Foreseeing from small pieces where a 2-RDM bound needs help: three Al–H σ bonds of alane with its Al–H4 bond stretched to 1.75 Å

Alane (AlH₃, SMILES [AlH3]), with its Al–H4 bond stretched from 1.55 to 1.75 Å. Bond lengths in Å: Al–H2, Al–H3 1.55. We keep 6 electrons in 6 localized RHF/6-31G orbitals, and freeze the other 10. Filled in the mean field: 1 = σ(Al–H2), 2 = σ(Al–H3), 3 = σ(Al–H4). Empty: 4 = σ*(Al–H4), 5 = σ*(Al–H2), 6 = σ*(Al–H3).

H = Σ h_pq E_pq + ½ Σ (pq|rs)(E_pq E_rs − δ_qr E_ps), where E_pq = a_p†a_q + b_p†b_q, and a and b annihilate up and down electrons. Our bounds are for this finite model, defined by these rounded integrals, with h_pq = h_qp, (pq|rs) = (qp|rs) = (rs|pq) and all others zero. Repulsion integrals under 12 were replaced by their mean field. All energies are in millihartree.
h11 = −1942, h22 = −1942, h33 = −1850, h44 = −1416, h55 = −1381, h66 = −1381, h12 = −53, h13 = −48, h14 = −49, h15 = −13, h16 = −65, h23 = −48, h24 = −49, h25 = −65, h26 = −13, h34 = −48, h35 = −41, h36 = −41, h45 = −52, h46 = −52, h56 = −45
(11|11) = 537, (11|22) = 233, (11|33) = 224, (11|44) = 251, (11|55) = 459, (11|66) = 256, (22|22) = 537, (22|33) = 224, (22|44) = 251, (22|55) = 256, (22|66) = 459, (33|33) = 505, (33|44) = 442, (33|55) = 245, (33|66) = 245, (44|44) = 421, (44|55) = 262, (44|66) = 262, (55|55) = 429, (55|66) = 267, (66|66) = 429
(14|14) = 15, (15|15) = 115, (16|16) = 15, (24|24) = 15, (25|25) = 15, (26|26) = 115, (34|34) = 116, (35|35) = 14, (36|36) = 14, (45|45) = 18, (46|46) = 18, (56|56) = 19
(11|14) = −12, (11|15) = −111, (11|25) = 33, (11|26) = 32, (11|34) = 37, (11|35) = 32, (11|36) = −12, (11|45) = 24, (11|46) = −29, (11|56) = 25, (22|15) = 32, (22|16) = 33, (22|24) = −12, (22|26) = −111, (22|34) = 37, (22|35) = −12, (22|36) = 32, (22|45) = −29, (22|46) = 24, (22|56) = 25, (33|14) = 31, (33|15) = 30, (33|24) = 31, (33|26) = 30, (33|34) = −100, (33|45) = 21, (33|46) = 21, (33|56) = −27, (44|14) = 22, (44|15) = 27, (44|24) = 22, (44|26) = 27, (44|34) = −83, (44|45) = 15, (44|46) = 15, (44|56) = −14, (55|15) = −93, (55|25) = 23, (55|26) = 27, (55|34) = 33, (55|35) = 22, (55|45) = 17, (55|46) = −14, (55|56) = 18, (66|15) = 27, (66|16) = 23, (66|26) = −93, (66|34) = 33, (66|36) = 22, (66|45) = −14, (66|46) = 17, (66|56) = 18
(14|15) = 13, (15|16) = 12, (16|56) = 12, (24|26) = 13, (25|26) = 12, (25|56) = 12, (35|45) = 12, (36|46) = 12

We want to raise a lower bound on the energy E of the lowest singlet. In a large molecule, trying every condition would be too slow. Can small pieces of it, as in the method of increments, tell us which to add? The variational 2-RDM (two-electron reduced density matrix) lower bound, or bootstrap, is a semidefinite program. Its unknowns are the one- and two-body moments (expectation values), and it minimizes ⟨H⟩ under conditions that the true state meets. The moments that it finds, the minimizer, need not be those of any state. They can be taken real, and averaged over spin rotations. We start with the sum rules ⟨N⟩ = 6, ⟨E_pq N⟩ = 6⟨E_pq⟩ and ⟨S²⟩ = 0, and with ⟨O†O⟩ ≥ 0 for every O that removes two electrons (the P condition), adds two (Q) or moves one (G). At each step we try several further conditions, and keep the cheapest that gains at least half as much as the best.

For orbital 1, say, α1 = a1†a1, β1 = b1†b1, α1′ = 1 − α1, n1 = E11, m1 = 2 − n1, and d1 projects on double occupation. A configuration lists the number of electrons in each orbital. The upper bound comes from a truncated configuration-interaction (CI) trial state, here multireference CISD (up to two electrons moved from 222000 or 220200), at −7205.147. Its main configurations, with their weights rounded down, are 222000 96.1%, 220200 1.4%, 022020 1.0%, 202002 1.0%, 022110 0.04%, 202101 0.04%. We build several such states with the help of full CI, which is affordable here, and pick one with a small error. Full CI also guides the search, by showing how much is left to gain. Numbers are computed in floating point unless they are called proved. Proved bounds are rounded outwards. Unproved energies and gains can be off by 1 in their last digit, as we round them so that they add up. Working uses the printed numbers, an expectation value given without working uses the unrounded moments, and a 0 may be a small number rounded.

We group each empty orbital with the filled one with which it has the largest exchange integral (pq|pq), which gives {1,5}, {2,6} and {3,4}. A piece is a few of these groups, with the other orbitals frozen at their mean-field occupations. P, Q and G are exact for two electrons or two holes, so the error starts with pairs of groups. We compare them with the lowest singlet of each such piece that has two to four empty orbitals.
piece | filled orbitals | gap
{1,2,5,6} | σ(Al–H2) and σ(Al–H3) | 0.231
{1,3,4,5} | σ(Al–H2) and σ(Al–H4) | 0.250
{2,3,4,6} | σ(Al–H3) and σ(Al–H4) | 0.250
If these errors simply added, the whole bound's would be 0.731.

Step 1. P, Q and G give −7207.922, which leaves a gap of 2.775. We show a few of the moments, rounded, in units of 10⁻⁴. We mostly pick ones that differ a lot from the trial state's, or that a test below depends on.
moment | meaning | trial state | minimizer
d5 | σ*(Al–H2) doubly occupied | 105 | 126
m1m3 | holes in σ(Al–H2) times holes in σ(Al–H4) | 8 | 171
m2m3 | holes in σ(Al–H3) times holes in σ(Al–H4) | 8 | 171
m3n5 | holes in σ(Al–H4) times electrons in σ*(Al–H2) | 12 | 176
m3n6 | holes in σ(Al–H4) times electrons in σ*(Al–H3) | 12 | 176
E51² | a pair from σ(Al–H2) to σ*(Al–H2) | −1999 | −2168
E54m2 | an electron from σ*(Al–H4) to σ*(Al–H2), times holes in σ(Al–H3) | 9 | −85
Against the trial state, the minimizer changes the terms of H that move no electrons by +5.76. Among the others, it saves most on moving a pair from σ(Al–H2) to σ*(Al–H2) (−1.94), then a pair from σ(Al–H3) to σ*(Al–H3) (−1.94).
With K = n4 + n5 + n6 electrons excited, ⟨K(K − 1)⟩/⟨K⟩ would be 1 for double excitations alone. It is 1.03 in the trial state and 2.05 in the minimizer, whose excitations come in larger bunches.

To find the numbered tests, we scan thousands of simple inequalities at the minimizer, and pick a few that it breaks, favouring short ones with a large estimated gain.

Erdahl's T1 condition is ⟨O†O + OO†⟩ ≥ 0 for any sum O of products of three annihilators. The three-body terms cancel.
(1) This tests the amplitude for moving an electron from σ*(Al–H4) to σ*(Al–H3) with the T1 operators u = b3a4a5, v = b3a4a6 and w = b3a5a6, writing (u,v) for ⟨u†v + vu†⟩.
(u,u) = ⟨β3α4α5 + β3′α4′α5′⟩ = ⟨β3′ − β3′α4 − β3′α5 + α4α5⟩ = 167 − 164 − 44 + 37 = −4, which is already impossible
(v,v) = ⟨β3α4α6 + β3′α4′α6′⟩ = ⟨β3′ − β3′α4 − β3′α6 + α4α6⟩ = 167 − 164 − 44 + 37 = −4, which is already impossible
(w,w) = ⟨β3α5α6 + β3′α5′α6′⟩ = ⟨β3′ − β3′α5 − β3′α6 + α5α6⟩ = 167 − 44 − 44 + 41 = 120
(u,v) = ⟨−a6†a5β3′ + a6†a5α4⟩ = −(−16) + (−12) = 4
(u,w) = ⟨a6†a4β3′ − a6†a4α5⟩ = 11 − (−22) = 33
(v,w) = ⟨−a5†a4β3′ + a5†a4α6⟩ = −11 + (−22) = −33
For O = 3u − 3v − w, (O,O) = 9(−4) + 9(−4) + 120 − 18(4) − 6(33) + 6(−33) = −420, which is impossible. The trial state gives 85.

T2 is like T1, but for products of a creator followed by two annihilators.
(2) This tests the amplitude for moving an electron from σ*(Al–H4) to σ*(Al–H2) with the T2 operators u = b4†a2a4, v = b5†a2a5 and w = b4†a2a5.
(u,u) = ⟨α2α4β4′ + α2′α4′β4⟩ = ⟨α4 − α2′α4 + α2′β4 − α4β4⟩ = 173 − 42 + 42 − 166 = 7
(v,v) = ⟨α2α5β5′ + α2′α5′β5⟩ = ⟨α5 − α2′α5 + α2′β5 − α5β5⟩ = 132 − 39 + 39 − 126 = 6
(w,w) = ⟨α2β4′α5 + α2′β4α5′⟩ = ⟨α5 + α2′β4 − α2′α5 − β4α5⟩ = 132 + 42 − 39 − 41 = 94
(u,v) = ⟨−a4†b5†b4a5⟩ = −3
(u,w) = ⟨a5†a4 − a5†a4α2′ − a5†a4β4⟩ = 27 − (−21) − 8 = 40
(v,w) = ⟨b5†b4α2′ − b5†b4α5⟩ = −22 − 16 = −38
For O = 2u − 2v − w, (O,O) = 4(7) + 4(6) + 94 − 8(−3) − 4(40) + 4(−38) = −142, which is impossible. The trial state gives 62.

Braces limit O to some orbitals. Doublet or quartet limits O to that spin. We can ask that a few orbitals have a positive reduced density matrix, with only the electron numbers and spins that the other orbitals can complete. Its higher moments are new unknowns, shared with any other condition on those orbitals.
A condition's cost is its number of Lagrange multipliers: one for an equation or inequality, and r(r + 1)/2 for each spin block with r rows, which makes 2034 for P, Q and G. Its gain is the rise in the bound when we add it and solve again. Its gain in its piece is defined in the same way, for the piece made of its own orbitals, with the conditions kept so far that lie there.
condition | cost | gain in its piece | gain
T1 on {1,2,5,6} | 220 | 0.226 | 0.319
T1 on {2,3,4,6} | 220 | 0.247 | 0.221
quartet T2 on {1,2,5,6} | 300 | 0.226 | 0.303
quartet T2 on {1,3,4,5} | 300 | 0.247 | 0.262
density matrix of {1,3,4,5} | 860 | 0.250 | 0.580
density matrix of {2,3,4,6} | 860 | 0.250 | 0.580
We keep T1 on {1,2,5,6}, and the gap falls to 2.456.

Step 2.
moment | meaning | trial state | minimizer
m1m3 | holes in σ(Al–H2) times holes in σ(Al–H4) | 8 | 182
m2m3 | holes in σ(Al–H3) times holes in σ(Al–H4) | 8 | 182
m3n5 | holes in σ(Al–H4) times electrons in σ*(Al–H2) | 12 | 190
E51² | a pair from σ(Al–H2) to σ*(Al–H2) | −1999 | −2160
E65n4 | an electron from σ*(Al–H2) to σ*(Al–H3), times electrons in σ*(Al–H4) | 3 | −70
⟨K(K − 1)⟩/⟨K⟩ is 2.07, against 1.03 in the trial state.

The negative eigenvalues of the whole T1 matrix, over spin orbitals, add up to −1351 in those units, with most weight on products of the orbitals 134 (6%), 234 (6%), 135 (6%) and 236 (6%). Those of T2 add up to −5621, led by 4†35 (3%), 4†36 (3%), 1†34 (2%) and 2†34 (2%).

(3) This tests the amplitude for moving an electron from σ*(Al–H4) to σ*(Al–H3) with the T2 operators u = b4†a4a5, v = b4†a4a6 and w = b4†a5a6.
(u,u) = ⟨α4β4′α5 + α4′β4α5′⟩ = ⟨β4 − α4β4 + α4α5 − β4α5⟩ = 170 − 164 + 43 − 46 = 3
(v,v) = ⟨α4β4′α6 + α4′β4α6′⟩ = ⟨β4 − α4β4 + α4α6 − β4α6⟩ = 170 − 164 + 43 − 46 = 3
(w,w) = ⟨β4′α5α6 + β4α5′α6′⟩ = ⟨β4 − β4α5 − β4α6 + α5α6⟩ = 170 − 46 − 46 + 31 = 109
(u,v) = ⟨a6†a5α4 − a6†a5β4⟩ = −17 − (−18) = 1
(u,w) = ⟨a6†a4β4 − a6†a4α5⟩ = 10 − (−21) = 31
(v,w) = ⟨−a5†a4β4 + a5†a4α6⟩ = −10 + (−21) = −31
For O = 3u − 3v − w, (O,O) = 9(3) + 9(3) + 109 − 18(1) − 6(31) + 6(−31) = −227, which is impossible. The trial state gives 104.

(4) This tests the amplitude for moving an electron from σ*(Al–H4) to σ*(Al–H3) with the T1 operators u = a3a4a5, v = a3a4a6 and w = a3a5a6.
(u,u) = ⟨α3α4α5 + α3′α4′α5′⟩ = ⟨α3′ − α3′α4 − α3′α5 + α4α5⟩ = 169 − 163 − 48 + 43 = 1
(v,v) = ⟨α3α4α6 + α3′α4′α6′⟩ = ⟨α3′ − α3′α4 − α3′α6 + α4α6⟩ = 169 − 163 − 48 + 43 = 1
(w,w) = ⟨α3α5α6 + α3′α5′α6′⟩ = ⟨α3′ − α3′α5 − α3′α6 + α5α6⟩ = 169 − 48 − 48 + 31 = 104
(u,v) = ⟨−a6†a5α3′ + a6†a5α4⟩ = −(−17) + (−17) = 0
(u,w) = ⟨a6†a4α3′ − a6†a4α5⟩ = 13 − (−21) = 34
(v,w) = ⟨−a5†a4α3′ + a5†a4α6⟩ = −13 + (−21) = −34
For O = 2u − 2v − w, (O,O) = 4(1) + 4(1) + 104 − 8(0) − 4(34) + 4(−34) = −160, which is impossible. The trial state gives 93.

T2′ extends T2 by letting each of its two squares add its own single annihilators, on any of the same orbitals, to O.
condition | cost | gain in its piece | gain
T1 on {1,3,4,5} | 220 | 0.247 | 0.228
quartet T2 on {1,2,5,6} | 300 | 0.000 | 0.050
quartet T2 on {2,3,4,6} | 300 | 0.247 | 0.279
density matrix of {1,3,4,5} | 860 | 0.250 | 0.561
density matrix of {2,3,4,6} | 860 | 0.250 | 0.561
T2′ on {2,3,4,6} | 2928 | 0.250 | 0.390
The last addition has cut the gain of quartet T2 on {1,2,5,6} from 0.303 to 0.050. We keep the density matrix of {1,3,4,5}, and the gap falls to 1.895.

Step 3.
moment | meaning | trial state | minimizer
d5 | σ*(Al–H2) doubly occupied | 105 | 118
m2m3 | holes in σ(Al–H3) times holes in σ(Al–H4) | 8 | 208
m3n6 | holes in σ(Al–H4) times electrons in σ*(Al–H3) | 12 | 210
E62² | a pair from σ(Al–H3) to σ*(Al–H3) | −1999 | −2125
E54n6 | an electron from σ*(Al–H4) to σ*(Al–H2), times electrons in σ*(Al–H3) | 4 | −110
⟨K(K − 1)⟩/⟨K⟩ is 1.77, against 1.03 in the trial state.

(5) This tests the amplitude for moving an electron from σ*(Al–H4) to σ*(Al–H2) with the T2 operators u = b5†a5a6, v = b4†a5a6 and w = b5†a4a6.
(u,u) = ⟨α5β5′α6 + α5′β5α6′⟩ = ⟨β5 − α5β5 + α5α6 − β5α6⟩ = 126 − 118 + 27 − 30 = 5
(v,v) = ⟨β4′α5α6 + β4α5′α6′⟩ = ⟨β4 − β4α5 − β4α6 + α5α6⟩ = 174 − 11 − 53 + 27 = 137
(w,w) = ⟨α4β5′α6 + α4′β5α6′⟩ = ⟨β5 − α4β5 + α4α6 − β5α6⟩ = 126 − 11 + 50 − 30 = 135
(u,v) = ⟨b5†b4 − b5†b4α5 − b5†b4α6⟩ = 31 − 17 − (−26) = 40
(u,w) = ⟨−a5†a4β5 + a5†a4α6⟩ = −17 + (−29) = −46
(v,w) = ⟨−a5†b5†b4a4⟩ = −30
For O = 5u − v + w, (O,O) = 25(5) + 137 + 135 − 10(40) + 10(−46) − 2(−30) = −403, which is impossible. The trial state gives 110.

condition | cost | gain in its piece | gain
T1 on {1,3,4,5} | 220 | 0.000 | 0.000
quartet T2 on {1,3,4,5} | 300 | 0.000 | 0.000
quartet T2 on {2,3,4,6} | 300 | 0.247 | 0.372
density matrix of {1,2,5,6} | 860 | 0.006 | 0.347
density matrix of {2,3,4,6} | 860 | 0.250 | 0.680
T2′ on {2,3,4,6} | 2928 | 0.250 | 0.522
The last addition has raised the gain of quartet T2 on {2,3,4,6} from 0.279 to 0.372. We keep quartet T2 on {2,3,4,6}, and the gap falls to 1.523.

Step 4. The unit is now 10⁻⁵.
moment | meaning | trial state | minimizer
m1m2 | holes in σ(Al–H2) times holes in σ(Al–H3) | 13 | 1163
m1n5 | holes in σ(Al–H2) times electrons in σ*(Al–H2) | 4280 | 4785
m1n6 | holes in σ(Al–H2) times electrons in σ*(Al–H3) | 107 | 1267
n5n6 | electrons in σ*(Al–H2) times electrons in σ*(Al–H3) | 68 | 1190
E51² | a pair from σ(Al–H2) to σ*(Al–H2) | −19995 | −21091
Against the trial state, the minimizer changes the terms of H that move no electrons by +4.05. Among the others, it saves most on moving a pair from σ(Al–H2) to σ*(Al–H2) (−1.26), then a pair from σ(Al–H3) to σ*(Al–H3) (−1.17), then an electron from σ*(Al–H4) to σ*(Al–H2) (−0.46).
⟨K(K − 1)⟩/⟨K⟩ is 1.60, against 1.03 in the trial state.

The negative eigenvalues of T1 add up to −7080, led by 234 (13%), 156 (13%), 134 (7%) and 346 (7%). Those of T2 add up to −26148, led by 6†34 (4%), 2†15 (4%), 4†24 (3%) and 4†46 (3%).

(6) This tests the amplitude for moving an electron from σ*(Al–H4) to σ*(Al–H2) with the T1 operators u = b1a5a6 and v = b1a4a6.
(u,u) = ⟨β1α5α6 + β1′α5′α6′⟩ = ⟨β1′ − β1′α5 − β1′α6 + α5α6⟩ = 1285 − 1197 − 315 + 281 = 54
(v,v) = ⟨β1α4α6 + β1′α4′α6′⟩ = ⟨β1′ − β1′α4 − β1′α6 + α4α6⟩ = 1285 − 122 − 315 + 292 = 1140
(u,v) = ⟨−a5†a4β1′ + a5†a4α6⟩ = −213 + (−238) = −451
For O = 4u + v, (O,O) = 16(54) + 1140 + 8(−451) = −1604, which is impossible. The trial state gives 333.

condition | cost | gain in its piece | gain
quartet T2 on {1,2,5,6} | 300 | 0.000 | 0.036
quartet T2 on {1,3,4,5} | 300 | 0.000 | 0.000
density matrix of {2,3,4,6} | 860 | 0.003 | 0.308
T2′ on {1,2,5,6} | 2928 | 0.006 | 0.191
T2′ on {1,3,4,5} | 2928 | 0.000 | 0.000
T2′ on {2,3,4,6} | 2928 | 0.003 | 0.150
We keep the density matrix of {2,3,4,6}, and the gap falls to 1.215.

Step 5. The unit is now 10⁻⁴.
moment | meaning | trial state | minimizer
d5 | σ*(Al–H2) doubly occupied | 105 | 114
m1m2 | holes in σ(Al–H2) times holes in σ(Al–H3) | 1 | 107
n5n6 | electrons in σ*(Al–H2) times electrons in σ*(Al–H3) | 7 | 114
E51² | a pair from σ(Al–H2) to σ*(Al–H2) | −1999 | −2088
E54n6 | an electron from σ*(Al–H4) to σ*(Al–H2), times electrons in σ*(Al–H3) | 4 | −31
⟨K(K − 1)⟩/⟨K⟩ is 1.37, against 1.03 in the trial state.

(7) This tests the amplitude for moving an electron from σ*(Al–H4) to σ*(Al–H2) with the T2 operators u = b5†a5a6, v = b5†a4a6 and w = b4†a5a6.
(u,u) = ⟨α5β5′α6 + α5′β5α6′⟩ = ⟨β5 − α5β5 + α5α6 − β5α6⟩ = 122 − 114 + 27 − 30 = 5
(v,v) = ⟨α4β5′α6 + α4′β5α6′⟩ = ⟨β5 − α4β5 + α4α6 − β5α6⟩ = 122 − 10 + 6 − 30 = 88
(w,w) = ⟨β4′α5α6 + β4α5′α6′⟩ = ⟨β4 − β4α5 − β4α6 + α5α6⟩ = 172 − 10 − 10 + 27 = 179
(u,v) = ⟨−a5†a4β5 + a5†a4α6⟩ = −18 + (−9) = −27
(u,w) = ⟨b5†b4 − b5†b4α5 − b5†b4α6⟩ = 34 − 18 − (−6) = 22
(v,w) = ⟨−a5†b5†b4a4⟩ = −26
For O = 16u + 4v − w, (O,O) = 256(5) + 16(88) + 179 + 128(−27) − 32(22) − 8(−26) = −1085, which is impossible. The trial state gives 415.

condition | cost | gain in its piece | gain
T1 on {2,3,4,6} | 220 | 0.000 | 0.000
quartet T2 on {1,2,5,6} | 300 | 0.000 | 0.056
T2′ on {1,2,5,6} | 2928 | 0.006 | 0.186
T2′ on {1,3,4,5} | 2928 | 0.000 | 0.000
The last addition has raised the gain of quartet T2 on {1,2,5,6} from 0.036 to 0.056. We keep T2′ on {1,2,5,6}, and the gap falls to 1.029.

In one more step we solve with 3 conditions, but find none that narrows the gap, so we stop.

At four of the five steps, a condition with the largest gain in its piece also gained most in the whole. But at two of those steps it shared that largest gain with one that did worse in the whole. These five additions cost 5168. Leaving out each addition in turn would lose 0.000, 0.708, 0.000, 0.303 and 0.186. So quartet T2 on {2,3,4,6}, for one, could now be dropped. For comparison, P, Q and G would leave 0.603 with all of T1 at a cost of 2695, or 0.338 with all of T2′ at a cost of 30201.

For the conditions that we kept, the Lagrange multipliers write H as a constant plus terms with nonnegative expectation values (a sum-of-squares certificate, too long to print). Rounding them and the trial state, checking in exact arithmetic and rounding the result outwards proves −7206.177 ≤ E ≤ −7205.147.
Evaluating the certificate in the trial state shows where the remaining gap is, rounded so as to add up: 0.085 in P, 0.209 in Q, 0.243 in G, 0.137 in the density matrix of {1,3,4,5}, 0.137 in the density matrix of {2,3,4,6} and 0.218 in T2′ on {1,2,5,6}. The other conditions have under 0.001 each. Full CI gives −7205.473, so 0.326 of the gap is the trial state's own error.